H, 10 bohr off the centre of a cavity of radius 20, m = 1: a two-sided bound from Temple's inequality, and the terms that raise the lower bound

An electron moves at distance a from a nucleus A of charge 1, fixed on the z axis at z = −5. Its distance from the point B on that axis at z = 5 is b, and a hard wall confines it to b ≤ 20. E is the lowest level with angular momentum 1 about the z axis. In atomic units
  H = −∇²/2 + V, with V = −1/a.
The task is to bound E from both sides, without a basis set. Proved bounds are rounded outwards at each step, starting from unrounded values. The window and the final percentages come from the printed energies, and a number after “at most” is rounded up.

The configurations are |a − b| ≤ 10 ≤ a + b with b ≤ 20. Let c = (a² + b² − 100)/(2ab), the cosine of the angle between the directions to A and B. The lowest state is unique and has no nodes beyond those that its symmetry forces, so it is χ times a function of a and b, where χ = x + iy. As ∇²χ = 0, ∇²(χf) = χΔf, where Δf = ∇²f + 2∇χ·∇f/χ. Then
  |∇a|² = 1, |∇b|² = 1, ∇a·∇b = c, Δa = 4/a, Δb = 4/b.

Let E₁ be the next level among states of this form, or the start of their continuum if there is none. On these states (H − E)(H − E₁) ≥ 0, as no level lies between. For a trial state with mean ⟨H⟩ < E₁ and variance σ² = ⟨H²⟩ − ⟨H⟩², that gives
  ⟨H⟩ − σ²/(E₁ − ⟨H⟩) ≤ E ≤ ⟨H⟩ (Temple's inequality).
E₁ may be replaced by a proved lower bound that is still above ⟨H⟩, but not by a variational estimate, which is too high. So first bound E₁ from below.

Share the kinetic energy between K = −κ∇²/2 − 1/a and L = −η²∇²/2, with κ + η² = 1.
Take K first, without the wall. This is hydrogen-like, with levels −1/(2κn²), and among all states with this angular momentum about the axis there is one with n = 2 below those with n = 3. So its two lowest levels are at least K₀ = −1/(8κ) and K₁ = −1/(18κ).
Now take L. The kinetic energy's levels are η²j²/800, where for the two lowest of this symmetry j is the first zero of the Bessel function of order 3/2 (j² > 20.19) or 5/2 (j² > 33.21). So its two lowest levels are at least L₀ = 0.02523η² and L₁ = 0.04151η².
By Weyl's inequality, E₁ is at least K₁ + L₀ and at least K₀ + L₁. Scan η from 0 to 0.95 in steps of 0.05. Some of the results, including the best, are:
  η | K₁ + L₀ | K₀ + L₁
  0 | −0.0556 | −0.1250
  0.3 | −0.0588 | −0.1337
  0.6 | −0.0778 | −0.1804
  0.9 | −0.2720 | −0.6243
The best is η = 0, which proves E₁ ≥ −0.0556.

So use E₁ ≥ −0.0556. Now take ψ = χwP exp(−S), where w = 400 − b² vanishes on the wall. For any function g,
  H(χg exp(−S)) = χ(Wg + ∇S·∇g − Δg/2) exp(−S), with W = V + ΔS/2 − |∇S|²/2.
The variance is the mean square of Hψ/ψ − ⟨H⟩, the deviation of the local energy. Each round shows how much of it lies in a few regions, but chooses its term by scanning a fixed list of 11 terms for P and 2 for S. A constant in a denominator is tried at two values, and the better is used. Terms are ranked by the lower bound that they give. The best term, one of the next four, the one with the lowest ⟨H⟩ and a few drawn at random are shortlisted and optimized more thoroughly, and the best of them is kept. A large variational calculation, which is no part of the proof, is done first to set the regions and the constants, to measure gains and to judge when to stop.
The tables below are only computed. Those of the shortlists use unrounded values, and leave out near-ties with the best. For each state that is kept, P is optimized again after S is rounded, and ⟨H⟩ and σ² are enclosed by quadrature with rigorous error bounds.

Start with S = 0.48a and P = 1.
Then ⟨H⟩ ≈ −0.121896 and σ² ≤ 2.75×10⁻⁴. Temple's correction is at most 2.75×10⁻⁴/0.0662 ≤ 0.00416, which proves −0.12606 ≤ E ≤ −0.12189.

Round 1. The variance in a few regions, which may overlap, is:
  region | probability | share of σ² | mean deviation there
  a < 2.2 | 7% | 8% | −0.006
  a > 8.2 | 7% | 17% | −0.007
  b > 14 | 4% | 35% | −0.041
With all the parameters optimized again for each shortlisted term:
  term | its coefficient | ⟨H⟩ | σ² | lower bound
  a⁴ in P | 0.000066 | −0.1199122 | 3.53×10⁻⁴ | −0.125394
  a²b² in P | 0.000030 | −0.1228321 | 1.93×10⁻⁴ | −0.12570
  b⁴ in P | 0.000017 | −0.1244047 | 2.55×10⁻⁵ | −0.124775
  b² in P | 0.0035 | −0.1239391 | 7.11×10⁻⁵ | −0.124980
  a² in P | 0.0067 | −0.1217234 | 2.57×10⁻⁴ | −0.12561
Keep b⁴ in P. Rounded, S = 0.5a and P = 1 + 0.000017b⁴.
Then ⟨H⟩ ≈ −0.1244155 and σ² ≤ 2.48×10⁻⁵. Temple's correction is at most 2.48×10⁻⁵/0.0688 ≤ 3.61×10⁻⁴, which proves −0.124777 ≤ E ≤ −0.124415.

Round 2. The variance in a few regions, which may overlap, is:
  region | probability | share of σ² | mean deviation there
  a < 2.2 | 7% | 1% | −0.0002
  a > 8.2 | 7% | 72% | −0.003
  b > 14 | 9% | 77% | −0.003
With all the parameters optimized again for each shortlisted term:
  term | its coefficient | ⟨H⟩ | σ² | lower bound
  a² in S | −0.0023 | −0.1242900 | 3.15×10⁻⁵ | −0.124748
  ab⁴ in P | no gain (meaning under about 1% of what is left to gain)
  a⁴ in P | 0.000019 | −0.1242717 | 3.33×10⁻⁵ | −0.124757
  b² in P | 0.00085 | −0.1243829 | 2.55×10⁻⁵ | −0.124754
  b² in S | −0.0021 | −0.1244616 | 1.40×10⁻⁵ | −0.124665
  a² in P | no gain
Keep b² in S. Rounded, S = 0.5a − 0.002b² and P = 1 + 0.000007b⁴.
Then ⟨H⟩ ≈ −0.1244659 and σ² ≤ 1.38×10⁻⁵. Temple's correction is at most 1.38×10⁻⁵/0.0688 ≤ 2.01×10⁻⁴, which proves −0.124667 ≤ E ≤ −0.124465.

Round 3. The variance in a few regions, which may overlap, is:
  region | probability | share of σ² | mean deviation there
  a < 2.2 | 7% | under 0.5% | −0.00031
  a > 8.2 | 8% | 89% | −0.002
  b > 14 | 9% | 95% | −0.002
With all the parameters optimized again for each shortlisted term:
  term | its coefficient | ⟨H⟩ | σ² | lower bound
  b² in P | −0.0031 | −0.12450080 | 6.83×10⁻⁷ | −0.1245107
  b²/(10 + a) in P | −0.019 | −0.12444163 | 1.21×10⁻⁵ | −0.124618
  a² in P | no gain
  a⁴ in P | 0.000017 | −0.12431673 | 2.21×10⁻⁵ | −0.124639
  1/(10 + a) in P | −26 | −0.12443354 | 9.78×10⁻⁶ | −0.1245756
Keep b² in P. Rounded, S = 0.4997a − 0.006b² and P = 1 + 0.00000565b⁴ − 0.00315b².
Then ⟨H⟩ ≈ −0.124500858 and σ² ≤ 6.84×10⁻⁷. Temple's correction is at most 6.84×10⁻⁷/0.0689 ≤ 9.93×10⁻⁶, which proves −0.12451079 ≤ E ≤ −0.12450085.

Round 4. The variance in a few regions, which may overlap, is:
  region | probability | share of σ² | mean deviation there
  a < 2.2 | 7% | 1% | −0.00005
  a > 8.2 | 8% | 71% | 0.0008
  b > 14 | 10% | 75% | 0.0003
With all the parameters optimized again for each shortlisted term:
  term | its coefficient | ⟨H⟩ | σ² | lower bound
  ab² in P | −0.000014 | −0.12450257 | 4.64×10⁻⁷ | −0.1245093
  a³ in P | −0.000026 | −0.12449736 | 7.94×10⁻⁷ | −0.1245089
  ab⁴ in P | −0.000000074 | −0.12450278 | 3.44×10⁻⁷ | −0.1245078
  a⁴ in P | −0.0000016 | −0.12449930 | 6.60×10⁻⁷ | −0.1245089
Keep ab⁴ in P. Rounded, S = 0.499a − 0.0063b² and P = 1 + 0.0000069b⁴ − 0.00351b² − 0.000000073ab⁴.
Then ⟨H⟩ ≈ −0.124502826 and σ² ≤ 3.45×10⁻⁷. Temple's correction is at most 3.45×10⁻⁷/0.0689 ≤ 5.01×10⁻⁶, which proves −0.12450784 ≤ E ≤ −0.12450282.
In one more round, the best term closes less than a fifth of the gap from the last table's best bound to the large calculation's E, so stop here.

The window is 5.0×10⁻⁶ wide. The large variational calculation gives E ≈ −0.12450362 and E₁ ≤ −0.0519 (computed). So 84% of the window lies below E, and a better bound on E₁ could cut Temple's correction by at most 6%.